Casimir inequalities for the spin-½ Heisenberg diamond chain

Each cell n ∈ ℤ has spins aₙ, bₙ and cₙ of length ½ (ħ = 1), and

H = Σₙ [aₙ·bₙ + aₙ·cₙ + bₙ·aₙ₊₁ + cₙ·aₙ₊₁ − 2 bₙ·cₙ].

Bound the ground-state energy per cell, e, in exact rationals by adding angular momenta.

Bounds and percentage ranges are rounded outwards (lower ends down, upper ends up), but a fraction's decimal after ≈ is rounded to the nearest. The gap and percentages come from the printed bounds.

Averaged over n, let x = ⟨aₙ·bₙ + aₙ·cₙ + bₙ·aₙ₊₁ + cₙ·aₙ₊₁⟩/4 and y = ⟨bₙ·cₙ⟩, so that e = 4x − 2y. A block here is two groups of spins, with one coupling inside each and one between them. The pairs in a group of total length A add up to [A(A + 1) − Σs(s + 1)]/2, and groups of lengths A ≥ B have a scalar product in [−B(A + 1), AB]. A block's lowest level, averaged over its images under the lattice's symmetries, is a linear inequality on the means, and a linear program combines these.

Single bonds give x ≥ −3/4 and y ≤ 1/4, so e ≥ −3 − 1/2 = −7/2 = −3.5.

Blocks of three spins:
- a₁·(b₁ + c₁) ≥ −½×(1 + 1), so x ≥ −1/2 (the last optimum had −3/4).
Then e = 4x − 2y ≥ −2 − 1/2 = −5/2 = −2.5. An optimal point is x = −1/2, y = 1/4.

Blocks of four spins:
- a₂·(b₁ + c₁ + b₂) ≥ −½×(3/2 + 1), so x ≥ −5/12 (was −1/2).
Then e = 4x − 2y ≥ −5/3 − 1/2 = −13/6 ≈ −2.1667. An optimal point is x = −5/12, y = 1/4.

Blocks of five spins:
- a₂·(b₁ + c₁ + b₂ + c₂) ≥ −½×(2 + 1), so x ≥ −3/8 (was −5/12).
Then e = 4x − 2y ≥ −3/2 − 1/2 = −2. An optimal point is x = −3/8, y = 1/4. Such blocks of six gain nothing in x and y alone.

All two-group blocks of up to six among seven consecutive spins (ordered a₁, b₁, c₁, a₂, …), with 9 unknowns, stay at −2.

From above, take products of blocks in which two groups at full length are coupled to their least total spin. The projection theorem gives the moments, and a bond between blocks has their product. Periods of 1, 2 and 3 cells were searched.
- Single spins, repeated every cell: point a₁ up and b₁, c₁ down. Then x = −1/4 and y = 1/4, so e ≤ −3/2 = −1.5.
- Pairs: nothing lower was found.
- Up to five spins, repeated every two cells: couple b₁ + c₁ + b₂ + c₂ (spin 2) with a₂ to total spin 3/2, pointing down, so that, for example, ⟨b₁·a₂⟩ = −3/8, ⟨bᶻ₁⟩ = −9/20 and ⟨aᶻ₂⟩ = 3/10; point a₁ up. Then x = (−4×9/40 − 4×3/8)/8 = −3/10 and y = 1/4, so e ≤ −17/10 = −1.7.

Numerically, locally translation-invariant density matrices on 11 spins certify e ≥ −1.9562 (0.9 s for the best cluster tried), and a matrix-product state of bond dimension 32 certifies e ≤ −1.9540 (0.8 s). The gap between the rational bounds −2 and −17/10 is 0.300, about 15% of |e| ≈ 1.9540. By the numerical bounds, the rational lower bound's own error is 14 to 16% of that gap.

The matrix-product state has x = −0.3635 and y = 0.2500 (uncertified). Its excess over −2 is the sum of each inequality's slack times its multiplier:

inequality | slack | multiplier | product
x ≥ −3/8 | 0.0115 | 4 | 0.0460
y ≤ 1/4 | 0.0000 | 2 | 0.0000

These products, from the rounded means, add up to 0.0460.